Bazley's projection for a perturbed oscillator on the line

(a) A particle on the line has H = −d²/dx² + V with V = V₀ + P, V₀ = x² and P = 4/(x² + 1) (ħ²/2m = 1). E₀ is its lowest energy. Bound E₀ from below using only matrix elements of 1/P.
(b) E₀ is its lowest energy among odd states. The rest is as in (a).

Bounds are rounded outwards (lower ones down, upper ones up). Gaps and percentages come from the rounded numbers as printed.

(a) The ground state has no node, so work among even states. By symmetry all formulas are written for x > 0.

With V₀ alone the levels are eₙ = 4n + 1, so E₀ ≥ 1. As P > 0, Cauchy–Schwarz gives P ≥ Σ|φᵢ⟩(M⁻¹)ᵢⱼ⟨φⱼ| over the first few eigenfunctions, with Mᵢⱼ = (φᵢ, φⱼ/P). This leaves all other levels unmoved. Here 1/P = x²/4 + 1/4. In units of ‖φ₀‖², integrals are averages over e^(−x²), with ⟨xⁿ⁺²⟩/⟨xⁿ⟩ = (n + 1)/2.

Start with φ₀ = e^(−x²/2):
  M₀₀ = ⟨1/4 + x²/4⟩ = 1/4 + 1/8 = 3/8
The lowest level moves to 1 + 8/3 = 11/3, which is under e₁ = 5 and so bounds E₀.

Add φ₁ = (1 − 2x²)e^(−x²/2), of energy 5 and squared norm 2:
  M₀₁ = ⟨1/4 − x²/4 − x⁴/2⟩ = 1/4 − 1/8 − 3/8 = −1/4
  M₁₁ = ⟨1/4 − 3x²/4 + x⁶⟩ = 1/4 − 3/8 + 15/8 = 7/4
On this span the operator is diag(e) + M⁻¹diag(‖φ‖²) = [[75/19, 16/19], [8/19, 119/19]]. Its characteristic equation 19E² − 194E + 463 = 0 has no root below 3.803, which is under e₂ = 9 and so bounds E₀.

Add φ₂ = (1 − 4x² + 4x⁴/3)e^(−x²/2), of energy 9 and squared norm 8/3:
  M₀₂ = ⟨1/4 − 3x²/4 − 2x⁴/3 + x⁶/3⟩ = 1/4 − 3/8 − 1/2 + 5/8 = 0
  M₁₂ = ⟨1/4 − 5x²/4 + 5x⁴/6 + 5x⁶/3 − 2x⁸/3⟩ = 1/4 − 5/8 + 5/8 + 25/8 − 35/8 = −1
  M₂₂ = ⟨1/4 − 7x²/4 + 8x⁴/3 + 2x⁶ − 20x⁸/9 + 4x¹⁰/9⟩ = 1/4 − 7/8 + 2 + 15/4 − 175/12 + 105/8 = 11/3
On this span the operator is diag(e) + M⁻¹diag(‖φ‖²) = [[693/173, 176/173, 64/173], [88/173, 1129/173, 96/173], [24/173, 72/173, 1709/173]]. Its characteristic equation 173E³ − 3531E² + 22383E − 43601 = 0 has no root below 3.8133, which is under e₃ = 13 and so bounds E₀.

Upper bound. Take ψ = (1 + x²)φ with φ = e^(−2x²/3), where the prefactor cancels the denominator of P. Averaging over the normalized φ², ⟨xⁿ⁺²⟩/⟨xⁿ⟩ = 3(n + 1)/8, so ⟨x²⟩ = 3/8, ⟨x⁴⟩ = 27/64 and ⟨x⁶⟩ = 405/512. Then
  norm = ⟨x⁴ + 2x² + 1⟩ = 27/64 + 3/4 + 1 = 139/64
  kinetic = ⟨16x⁶/9 − 16x⁴/9 + 4x²/9⟩ = 45/32 − 3/4 + 1/6 = 79/96
  potential = ⟨x⁶ + 2x⁴ + 5x² + 4⟩ = 405/512 + 27/32 + 15/8 + 4 = 3845/512
and E₀ ≤ (79/96 + 3845/512)/(139/64) = 12799/3336 < 3.8367.

So 3.8133 ≤ E₀ ≤ 3.8367, a gap of 0.83% of the shift that P causes (2.82). Numerically (uncertified) E₀ ≈ 3.81614. On the same scale the lower bounds 1.0000, 3.6666, 3.8030 and 3.8133 miss it by 100%, 5.3%, 0.47% and 0.10%, and the upper by 0.73%.

(b) Writing ψ = xf(|x|) makes f a radial function in 3 dimensions, with ∇²f = f″ + 2f′/x and weight x². Below, x stands for |x|.

With V₀ alone the levels are eₙ = 4n + 3, so E₀ ≥ 3. Here 1/P = x²/4 + 1/4. In units of ‖φ₀‖², integrals are averages over e^(−x²), with ⟨xⁿ⁺²⟩/⟨xⁿ⟩ = (n + 3)/2.

Start with φ₀ = e^(−x²/2):
  M₀₀ = ⟨1/4 + x²/4⟩ = 1/4 + 3/8 = 5/8
The lowest level moves to 3 + 8/5 = 23/5, which is under e₁ = 7 and so bounds E₀.

Add φ₁ = (1 − 2x²/3)e^(−x²/2), of energy 7 and squared norm 2/3:
  M₀₁ = ⟨1/4 + x²/12 − x⁴/6⟩ = 1/4 + 1/8 − 5/8 = −1/4
  M₁₁ = ⟨1/4 − x²/12 − 2x⁴/9 + x⁶/9⟩ = 1/4 − 1/8 − 5/6 + 35/24 = 3/4
On this span the operator is diag(e) + M⁻¹diag(‖φ‖²) = [[63/13, 16/39], [8/13, 313/39]]. Its characteristic equation 39E² − 502E + 1507 = 0 has no root below 4.768, which is under e₂ = 11 and so bounds E₀.

Add φ₂ = (1 − 4x²/3 + 4x⁴/15)e^(−x²/2), of energy 11 and squared norm 8/15:
  M₀₂ = ⟨1/4 − x²/12 − 4x⁴/15 + x⁶/15⟩ = 1/4 − 1/8 − 1 + 7/8 = 0
  M₁₂ = ⟨1/4 − x²/4 − 19x⁴/90 + 11x⁶/45 − 2x⁸/45⟩ = 1/4 − 3/8 − 19/24 + 77/24 − 21/8 = −1/3
  M₂₂ = ⟨1/4 − 5x²/12 − 4x⁴/45 + 2x⁶/5 − 4x⁸/25 + 4x¹⁰/225⟩ = 1/4 − 5/8 − 1/3 + 21/4 − 189/20 + 231/40 = 13/15
On this span the operator is diag(e) + M⁻¹diag(‖φ‖²) = [[1997/407, 208/407, 64/407], [312/407, 3369/407, 160/407], [120/407, 200/407, 4789/407]]. Its characteristic equation 407E³ − 10155E² + 79413E − 192137 = 0 has no root below 4.7915, which is under e₃ = 15 and so bounds E₀.

Upper bound. Take f = (1 + x²)φ with φ = e^(−3x²/4), where the prefactor cancels the denominator of P. Averaging over the normalized φ², ⟨xⁿ⁺²⟩/⟨xⁿ⟩ = (n + 3)/3, so ⟨x²⟩ = 1, ⟨x⁴⟩ = 5/3 and ⟨x⁶⟩ = 35/9. Then
  norm = ⟨x⁴ + 2x² + 1⟩ = 5/3 + 2 + 1 = 14/3
  kinetic = ⟨9x⁶/4 − 3x⁴/2 + x²/4⟩ = 35/4 − 5/2 + 1/4 = 13/2
  potential = ⟨x⁶ + 2x⁴ + 5x² + 4⟩ = 35/9 + 10/3 + 5 + 4 = 146/9
and E₀ ≤ (13/2 + 146/9)/(14/3) = 409/84 < 4.8691.

So 4.7915 ≤ E₀ ≤ 4.8691, a gap of 4.3% of the shift that P causes (1.80). Numerically (uncertified) E₀ ≈ 4.79937. On the same scale the lower bounds 3.0000, 4.6000, 4.7680 and 4.7915 miss it by 100%, 11%, 1.7% and 0.44%, and the upper by 3.9%.